Three different atoms in a one-dimensional trap

Atoms A, B and C of masses 3, 6 and 1 move on a continuous line, each in a harmonic trap with ħ = ω = 1. Pairs repel by gδ(x − x′), with g(AB) = 10, g(AC) = 5 and g(BC) = 10. E is the lowest level of even parity of the internal motion, without the centre of mass's ½.

Bounds are rounded outwards (lower ones down, upper ones up). Gaps come from the printed numbers.

In mass-scaled coordinates this is a plane oscillator, where a pair of reduced mass μ makes a δ line of strength γ = g√μ: 10√2 = 14.142 for AB, 5√(3/4) = 4.3301 for AC and 10√(6/7) = 9.2582 for BC. Each ordering fills a wedge of angle φ, with cos²φ = 2 × (3/4)/3² = 1/6 (65.91°) for BAC, cos²φ = 2 × (6/7)/6² = 1/21 (77.40°) for ABC and cos²φ = (3/4) × (6/7)/1² = 9/14 (36.70°) for ACB. Free levels are 1, 3, 3, 3, 5, 5, 5, 5, …, and hard cores on all three pairs give 1 + 180°/77.40° in ABC, so 1 ≤ E ≤ 3.326.

In the free state with (0, 0) quanta along and across AB, √π V = 14.142 + 4.3301 + 9.2582 ≈ 27.730, so first order estimates 1 + 27.730/√π = 16.645, beyond even the hard-core value.

Weinstein weakens each line by letting it act on only n Hermite modes. With G their free resolvent, each negative eigenvalue of 1/γ + G(ε) is a level lifted above ε. Take ε = 2.42 and the mode exp(−x²/2), which leaves 1.92 for the motion across. On one line G = Γ(−0.71)/2Γ(−0.21) = 0.38997. Between lines √π G = Σⱼ C(2j, j) 4⁻ʲ cos²ʲφ/(2j + 1 − ε):
AB and AC: −1/1.42 + (1/12)/0.58 + (1/96)/2.58 + (5/3456)/4.58 + 0.000211/6.58 + …, so the whole series gives G = −0.31378
AB and BC: −1/1.42 + (1/42)/0.58 + (1/1176)/2.58 + 3.37×10⁻⁵/4.58 + 1.41×10⁻⁶/6.58 + …, so G = −0.37397
AC and BC: −1/1.42 + (9/28)/0.58 + (243/1568)/2.58 + 0.0830/4.58 + 0.0467/6.58 + …, so G = −0.03299.
On AB, AC and BC, 1/γ + G = [[0.07071 + 0.38997, −0.31378, −0.37397], [−0.31378, 0.23094 + 0.38997, −0.03299], [−0.37397, −0.03299, 0.10801 + 0.38997]], with eigenvalues −0.0028, 0.601 and 0.982. Of one free level under 2.42, none can stay, so E ≥ 2.42. At 2.47, [[0.523, −0.293, −0.358], [−0.293, 0.683, 0.011], [−0.358, 0.011, 0.560]] lifts zero of one, too few.

Rayleigh–Ritz with polynomials in each wedge's polar coordinates gives upper bounds. Gaps are relative to the shift from 1, about 2.19.
n | trial functions | lower | upper | gap | time
1 | hard cores | 2.42 | 3.33 | 42% | 0.12 s
2 | 19 | 3.157 | 3.206 | 2.2% | 0.14 s
4 | 61 | 3.1893 | 3.1925 | 0.15% | 0.18 s
8 | 127 | 3.19192 | 3.19247 | 0.025% | 0.26 s
16 | 271 | 3.19234 | 3.19247 | 0.0059% | 0.58 s
32 | 433 | 3.192436 | 3.192469 | 0.0015% | 1.5 s
So 3.192436 ≤ E ≤ 3.192469. Eight modes give 2.144 without AB (whose trial ⟨V⟩ is 0.066), 2.653 without AC (whose trial ⟨V⟩ is 0.015) and 2.441 without BC (whose trial ⟨V⟩ is 0.073).

The same methods enclose the other low levels of this symmetry.
level | free | bounds (lower at n = 8) | all cores hard
second | 3 | [3.50281, 3.50293] | 1 + 180°/65.91° ≈ 3.731 in BAC
third | 3 | [5.1359, 5.1380] | 3 + 180°/77.40° ≈ 5.326 in ABC
fourth | 3 | [5.22680, 5.22711] | 1 + 360°/77.40° ≈ 5.651 in ABC
fifth | 5 | [5.46527, 5.46563] | 3 + 180°/65.91° ≈ 5.731 in BAC
sixth | 5 | [5.580083, 5.580125] | 1 + 180°/36.70° ≈ 5.905 in ACB

Scaling all couplings:
g(AB), g(AC), g(BC) | lower at n = 16 | upper
1, 0.5, 1 | 2.02830 | 2.02857
5, 2.5, 5 | 3.01596 | 3.01624
20, 10, 20 | 3.263014 | 3.263083
100, 50, 100 | 3.313456 | 3.313498